Slicing a valley into transverse oscillators

(a) A particle in two dimensions has H = −∇² + V with V = 3x⁴ + x/2 + 16(y − x²)² (ħ²/2m = 1). E₀ is its lowest energy. Bound E₀ from below by solving for y at fixed x, and from above by a trial state.
(b) As in (a), with V = 3x⁴ + 2x + 16(y − x²)².
(c) As in (a), with V = 3x⁴ + 3x + 16(y − x²)².

Bounds are rounded outwards (lower ones down, upper ones up). Gaps and percentages come from the rounded numbers as printed.

(a) At fixed x the y oscillator has energy at least 4. So E₀ is at least the lowest level of a particle on the line, for which now V = 3x⁴ + x/2 + 4. For real W(x), integrating ‖ψ′ + Wψ‖² by parts gives H = A†A + U, with A = d/dx + W and U = V + W′ − W². As A†A ≥ 0, E₀ ≥ inf U, and a number lies under U if the difference can be written with no negative term.

With W = ax, U = 3x⁴ − a²x² + x/2 + a + 4, and inf U is largest near a = 1.35. For W = x,
  W′ = 1 and W² = x²
  U = 3x⁴ − x² + x/2 + 5
  U − 14/3 = 3x⁴ − x² + x/2 + 1/3 = (x + 1/2)²[3(x − 1/2)² + 1/2] + 1/48 ≥ 0
so E₀ ≥ 14/3 > 4.66.

With W = bx + a, U = 3x⁴ − b²x² + (1/2 − 2ab)x − a² + b + 4, and inf U is largest near a = 0.171 and b = 1.46. For W = 4x/3 + 1/6,
  W′ = 4/3 and W² = 16x²/9 + 4x/9 + 1/36
  U = 3x⁴ − 16x²/9 + x/18 + 191/36
  U − 5 = 3x⁴ − 16x²/9 + x/18 + 11/36 = 3(x² − 3/10)² + (1/45)(x + 5/4)² + 1/1200 ≥ 0
so E₀ ≥ 5.

Upper bound, in the plane. Under ψ², let x and y − κx² be independent Gaussians with variances α and β, and means x₀ and 0. The Gaussian has ⟨H⟩ = 1/(4α) + 1/(4β) + κ²(x₀² + α)/β + 3x₀⁴ + 18x₀²α + 9α² + x₀/2 + 16β + (1 − κ)²(16x₀⁴ + 96x₀²α + 48α²), and α = 1/6, β = 1/8, κ = 1/2 and x₀ = −1/40 give E₀ ≤ 3/2 + 2 + 803/2400 + 612803/2560000 + 2 + 644803/1920000 < 6.41.

So 5.00 ≤ E₀ ≤ 6.41, a gap of 22% of the zero-point energy (6.34). Numerically (uncertified) E₀ ≈ 6.209. On the same scale the lower bounds 4.66 and 5.00 miss it by 24% and 19%, and the upper by 3.2%. The problem on the line has its level near 5.513, so slicing causes 58% of the best lower bound's miss.

(b) At fixed x the y oscillator has energy at least 4. So E₀ is at least the lowest level of a particle on the line, for which now V = 3x⁴ + 2x + 4.

With W = ax², U = (3 − a²)x⁴ + (2a + 2)x + 4, and inf U is largest near a = −1.00. For W = −x²,
  W′ = −2x and W² = x⁴
  U = 2x⁴ + 4
  U − 4 = 2x⁴ ≥ 0
so E₀ ≥ 4.

With W = bx + a, U = 3x⁴ − b²x² + (2 − 2ab)x − a² + b + 4, and inf U is largest near a = 0.612 and b = 1.63. For W = 3x/2 + 1/2,
  W′ = 3/2 and W² = 9x²/4 + 3x/2 + 1/4
  U = 3x⁴ − 9x²/4 + x/2 + 21/4
  U − 9/2 = 3x⁴ − 9x²/4 + x/2 + 3/4 = 3(x² − 9/20)² + (9/20)(x + 5/9)² + 13/3600 ≥ 0
so E₀ ≥ 9/2 = 4.5.

With W = kx² + bx + a, U = (3 − k²)x⁴ − 2bkx³ − (2ak + b²)x² + (−2ab + 2k + 2)x − a² + b + 4, and inf U is largest near a = 0.452, b = 1.34 and k = −0.648. For W = −x²/2 + 3x/2 + 1/2,
  W′ = 3/2 − x and W² = x⁴/4 − 3x³/2 + 7x²/4 + 3x/2 + 1/4
  U = 11x⁴/4 + 3x³/2 − 7x²/4 − x/2 + 21/4
  U − 29/6 = 11x⁴/4 + 3x³/2 − 7x²/4 − x/2 + 5/12 = (11/4)(x² + 3x/11 − 3/8)² + (3/92)(x + 23/24)² + 305x²/4048 ≥ 0
so E₀ ≥ 29/6 > 4.83.

Upper bound, in the plane. The Gaussian has ⟨H⟩ = 1/(4α) + 1/(4β) + κ²(x₀² + α)/β + 3x₀⁴ + 18x₀²α + 9α² + 2x₀ + 16β + (1 − κ)²(16x₀⁴ + 96x₀²α + 48α²), and α = 1/6, β = 1/8, κ = 1/2 and x₀ = −1/8 give E₀ ≤ 3/2 + 2 + 35/96 + 195/4096 + 2 + 1219/3072 = 77525/12288 < 6.31.

So 4.83 ≤ E₀ ≤ 6.31, a gap of 21% of the zero-point energy (6.90). Numerically (uncertified) E₀ ≈ 6.074. On the same scale the lower bounds 4.00, 4.50 and 4.83 miss it by 30%, 23% and 18%, and the upper by 3.4%. The problem on the line has its level near 5.281, so slicing causes 64% of the best lower bound's miss.

(c) At fixed x the y oscillator has energy at least 4. So E₀ is at least the lowest level of a particle on the line, for which now V = 3x⁴ + 3x + 4.

With W = ax², U = (3 − a²)x⁴ + (2a + 3)x + 4, and inf U is largest near a = −1.50. For W = −3x²/2,
  W′ = −3x and W² = 9x⁴/4
  U = 3x⁴/4 + 4
  U − 4 = 3x⁴/4 ≥ 0
so E₀ ≥ 4.

With W = kx² + bx + a, U = (3 − k²)x⁴ − 2bkx³ − (2ak + b²)x² + (−2ab + 2k + 3)x − a² + b + 4, and inf U is largest near a = 0.664, b = 1.24 and k = −0.923. For W = −x² + x + 1/2,
  W′ = 1 − 2x and W² = x⁴ − 2x³ + x + 1/4
  U = 2x⁴ + 2x³ + 19/4
  U − 9/2 = 2x⁴ + 2x³ + 1/4 = 2(x² + x/2 − 1/4)² + (1/2)(x + 1/2)² ≥ 0
so E₀ ≥ 9/2 = 4.5.

Upper bound, in the plane. The Gaussian has ⟨H⟩ = 1/(4α) + 1/(4β) + κ²(x₀² + α)/β + 3x₀⁴ + 18x₀²α + 9α² + 3x₀ + 16β + (1 − κ)²(16x₀⁴ + 96x₀²α + 48α²), and α = 1/6, β = 1/8, κ = 1/2 and x₀ = −1/6 give E₀ ≤ 3/2 + 2 + 7/18 − 71/432 + 2 + 145/324 = 7999/1296 < 6.18.

So 4.50 ≤ E₀ ≤ 6.18, a gap of 23% of the zero-point energy (7.31). Numerically (uncertified) E₀ ≈ 5.895. On the same scale the lower bounds 4.00 and 4.50 miss it by 26% and 19%, and the upper by 3.9%. The problem on the line has its level near 4.983, so slicing causes 65% of the best lower bound's miss.